Bounds along a uniform stretch of LiH₂³⁺ (equilateral triangle)

Two electrons move in the continuum around fixed nuclei: Li, H(1) and H(2) form an equilateral triangle of side R. In atomic units Ĥ = h₁ + h₂ + 1/r₁₂ + 7/R, with h = −∇²/2 − 3/r_Li − 1/r_H(1) − 1/r_H(2), and the last term of Ĥ is the Coulomb energy among the centres. The point group is C2v, with Li at (0, 0, 0.35)R, H(1) at (0, 0.50, −0.52)R and H(2) at (0, −0.50, −0.52)R. Enclose the lowest singlet and triplet at R = 0.8, 1.25 and 2.5, and the two-electron levels between those sizes.

Bounds are rounded outwards (lower ones down, upper ones up), with a²L rounded down and the tangents' coefficients up. Gaps come from the printed numbers.

Certified lower bounds on the lowest few levels of h are:

R | 1a₁ | 2a₁ | 1b₂ | 1b₁
0.8 | −7.078 | −3.421 | −2.921 | −2.658
1.25 | −6.138 | −3.216 | −2.649 | −2.372
2.5 | −5.308 | −2.364 | −2.034 | −1.881

The electrons' repulsion is positive, so filling those levels gives a lower bound, called bare. Bazley's bound restores part of the repulsion, by the Cauchy–Schwarz inequality 1/r₁₂ ≥ (Q r₁₂ Q)⁻¹ on a set Q of orbital pairs. Correlated Gaussians give the upper bound. If that lies below Bazley's bound ρ on the next level of the same symmetry (or a later one, if several are treated together), their residual, weighted by the inverse kinetic energy, gives a third lower bound (Temple and Lehmann). The lowest singlet has no node and so is totally symmetric, while for other spins the lower bounds are taken over every symmetry and Gaussians are tried in the likeliest. The leading configurations' weights are uncertified. These first tables omit the Coulomb energy among the centres, and give in brackets the gap to the upper bound as a share of the trial function's mean electron repulsion W.

R | lowest singlet found | W | bare | Bazley | ρ | best enclosure
0.8 | ¹A₁ (1a₁)² 97% | 1.632 | −14.156 | −12.497 (6.3%) | −9.348 | [−12.39402231, −12.39401549] (0.00042%)
1.25 | ¹A₁ (1a₁)² 96% | 1.536 | −12.276 | −10.705 (8.1%) | −8.428 | [−10.58086870, −10.58086312] (0.00036%)
2.5 | ¹A₁ (1a₁)² 96% | 1.561 | −10.616 | −9.031 (9.1%) | −7.122 | [−8.8883984, −8.8883867] (0.00075%)

R | lowest triplet found | W | bare | Bazley | ρ | best enclosure
0.8 | ³A₁ 1a₁ 2a₁ 98% | 0.870 | −10.499 | −9.603 (1.4%) | −8.708 | [−9.5906462, −9.5905478] (0.011%)
1.25 | ³A₁ 1a₁ 2a₁ 98% | 0.731 | −9.354 | −8.604 (1.9%) | −7.571 | [−8.5901177, −8.5900659] (0.0071%)
2.5 | ³A₁ 1a₁ 2a₁ 96% | 0.481 | −7.672 | −7.159 (2.7%) | −6.451 | [−7.1462932, −7.1462328] (0.013%)

R | triplet − singlet with Bazley's bounds | with the best
0.8 | [2.79101549, 2.9064522] | [2.80336929, 2.80347451]
1.25 | [1.97686312, 2.1149341] | [1.99074542, 1.99080280]
2.5 | [1.7293867, 1.8847672] | [1.7420935, 1.7421656]

Scaling lengths by R turns R²Ĥ into a kinetic energy plus R times a fixed potential, so for the total energy R²E is concave. At each size a, adding the centres' unrounded energy gives totals L ≤ E ≤ U. Chords of a²L bound R²E from below, and the trial function, of kinetic energy T, gives the tangent a²T + a(U − T)R from above. U is raised by 0.0001, which covers the rounding of T for R ≥ a/2.

a | singlet [L, U] | T | a²L | tangent | halfway to the next size
0.8 | [−3.6441, −3.6439] | 7.7658 | −2.3323 | 4.9702 − 9.1277R | E(1.025) ∈ [−4.82, −4.17]
1.25 | [−4.9809, −4.9807] | 7.1617 | −7.7827 | 11.1902 − 15.1780R | E(1.875) ∈ [−6.6, −4.9]
2.5 | [−6.0884, −6.0882] | 7.2520 | −38.0525 | 45.3250 − 33.3505R | —

a | triplet [L, U] | T | a²L | tangent | halfway to the next size
0.8 | [−0.8407, −0.8404] | 7.2993 | −0.5381 | 4.6716 − 6.5117R | E(1.025) ∈ [−2.48, −1.93]
1.25 | [−2.9902, −2.9899] | 6.3827 | −4.6722 | 9.9730 − 11.7157R | E(1.875) ∈ [−4.6, −3.4]
2.5 | [−4.3463, −4.3461] | 5.2754 | −27.1644 | 32.9713 − 24.0537R | —